Ising model on the AlB₂-type lattice: how to share the energy among clusters

The infinite AlB₂-type lattice consists of the integer points (x, y, z) with z even and x − y divisible by 3 (type A), or z odd and x − y not divisible by 3 (type B), with metric R² = 2x² + 2xy + 2y² + z². Each site has a spin σ = ±1, and H = Σ J σᵢσⱼ − Σ h σᵢ, counting each pair once, with couplings labelled by symmetry class.

class | R² | example | pairs per site
1 | 2 | (1,0,1) to (0,1,1), B–B | 1
2 | 3 | (0,0,0) to (1,0,1), A–B | 4
3 | 4 | (1,0,−1) to (1,0,1), B–B | 2/3

Bound the ground-state energy per site, E₀, for (J₁, J₂, J₃, h) = (6, 1, −2, 10), (12, 4, 2, 13) and (2, 1, −2, 8).

With spatial averages M = ⟨σ⟩ and C = ⟨σᵢσⱼ⟩, the energy per site is E = J₁C₁ + 4J₂C₂ + (2/3)J₃C₃ − (1/3)hM_A − (2/3)hM_B. If a cluster's energy ε averages to E over its symmetry images, then E₀ ≥ min ε. Equal shares divide each coefficient by the number of such terms in the cluster. Optimized shares, from a linear program, move weight between terms that are congruent under the lattice's symmetries. Consistent marginals also allow differences of congruent products that are not in H, which average to zero too. Every bound is checked exactly on all states. The clusters need not be nested, and a site's letter also stands for its value.

sites | cluster | terms in M_A, M_B, C₁, C₂, C₃ | states up to symmetry
6 | a (1,0,−1), b (0,1,−1), c (0,0,0), d (1,1,0), e (1,0,1), f (0,1,1) | 2, 4, 2, 8, 2 | 21
7 | a (1,0,−1), b (0,1,−1), c (2,−1,0), d (0,0,0), e (1,1,0), f (1,0,1), g (0,1,1) | 3, 4, 2, 10, 2 | 60
11 | a (1,−1,−1), b (1,0,−1), c (2,0,−1), d (0,1,−1), e (2,−1,0), f (0,0,0), g (1,1,0), k (1,−1,1), l (1,0,1), m (2,0,1), o (0,1,1) | 3, 8, 6, 18, 4 | 268
13 | a (1,0,−1), b (2,0,−1), c (0,1,−1), d (2,1,−1), e (0,2,−1), f (1,2,−1), g (1,1,0), k (1,0,1), l (2,0,1), m (0,1,1), o (2,1,1), p (0,2,1), r (1,2,1) | 1, 12, 12, 12, 6 | 474

The 6-site cluster can be checked by hand. The table below lists its states up to symmetry, with their sums of the terms in M_A, M_B, C₁, C₂, C₃, and their energies.
For (6, 1, −2, 10), equal shares for (M_A, M_B, C₁, C₂, C₃) are (−5/3, −5/3, 3, 1/2, −2/3), which gives ε₁ ≥ −32/3.
For (12, 4, 2, 13), equal shares are (−13/6, −13/6, 6, 2, 2/3), which gives ε₂ ≥ −53/3.
For (2, 1, −2, 8), equal shares are (−4/3, −4/3, 1, 1/2, −2/3), which gives ε₃ ≥ −6.

abcdef | sums of its terms | 6ε₁ | 6ε₂ | 6ε₃
++++++ | 2, 4, 2, 8, 2 | −8 | 98 | −20
+++++− | 2, 2, 0, 4, 0 | −28 | −4 | −20
++++−− | 2, 0, 2, 0, −2 | 24 | 38 | 4
+++−++ | 0, 4, 2, 0, 2 | −12 | 28 | −28
+++−+− | 0, 2, 0, 0, 0 | −20 | −26 | −16
+++−−− | 0, 0, 2, 0, −2 | 44 | 64 | 20
++−−++ | −2, 4, 2, −8, 2 | −16 | −42 | −36
++−−+− | −2, 2, 0, −4, 0 | −12 | −48 | −12
++−−−− | −2, 0, 2, 0, −2 | 64 | 90 | 36
+−+++− | 2, 0, −2, 0, 2 | −64 | −90 | −36
+−++−+ | 2, 0, −2, 0, −2 | −48 | −106 | −20
+−++−− | 2, −2, 0, −4, 0 | −12 | −48 | −12
+−+−+− | 0, 0, −2, 0, 2 | −44 | −64 | −20
+−+−−+ | 0, 0, −2, 0, −2 | −28 | −80 | −4
+−+−−− | 0, −2, 0, 0, 0 | 20 | 26 | 16
+−−−+− | −2, 0, −2, 0, 2 | −24 | −38 | −4
+−−−−+ | −2, 0, −2, 0, −2 | −8 | −54 | 12
+−−−−− | −2, −2, 0, 4, 0 | 52 | 100 | 44
−−++−− | 2, −4, 2, −8, 2 | 24 | 10 | −4
−−+−−− | 0, −4, 2, 0, 2 | 68 | 132 | 36
−−−−−− | −2, −4, 2, 8, 2 | 112 | 254 | 76

For (6, 1, −2, 10), take σ = −1 only where x − y ≡ 2 mod 3 (3-site cell). Its moments (M_A, M_B, C₁, C₂, C₃) are (1, 0, −1, 0, 1), so E₀ ≤ −32/3. The table gives a lowest state of each cluster under equal shares, and its lower bounds. Gaps, in brackets, are relative to the ordering energy (a uniformly random configuration’s energy minus this one’s), 32/3. Consistent marginals gain nothing over optimized shares on these clusters. An entry “same” repeats the bound to its left.

sites | lowest state | equal | optimized
6 | +−+++− | −32/3 | same
7 | −++++−+ | −172/15 (7.5%) | −32/3
11 | +−++++++−++ | −38/3 (19%) | −32/3
13 | +−−++−++−−++− | −32/3 | same

So E₀ = −32/3. On 7 sites equal shares pick −++++−+, which, averaged over the cluster's symmetries, gives ⟨a⟩ = −1 but ⟨b⟩ = 1, although these are congruent.

For (12, 4, 2, 13), take σ = −1 only where 4x − 4y + 3z ≡ 1, 11 mod 12 (6-site cell). Its moments are (1, 0, −1, 0, −1), so E₀ ≤ −53/3. Gaps, in brackets, are relative to the ordering energy, 53/3. Consistent marginals gain nothing over optimized shares on these clusters.

sites | lowest state | equal | optimized
6 | +−++−+ | −53/3 | same
7 | −++++−+ | −91/5 (3.0%) | −53/3
11 | +−+++++−+−− | −53/3 | same
13 | +−−++−+−++−−+ | −53/3 | same

So E₀ = −53/3.

For (2, 1, −2, 8), take the structure found for (6, 1, −2, 10). Its moments are (1, 0, −1, 0, 1), so E₀ ≤ −6. Gaps, in brackets, are relative to the ordering energy, 6. Consistent marginals gain nothing over optimized shares on these clusters.

sites | lowest state | equal | optimized
6 | ++−−++ | −6 | same
7 | −++++−+ | −34/5 (13%) | −6
11 | +−++++++−++ | −22/3 (22%) | −6
13 | ++++++−++++++ | −6 | same

So E₀ = −6.

The linear programs for the two largest clusters took 0.1 s on 11 sites and 0.1 s on 13 sites.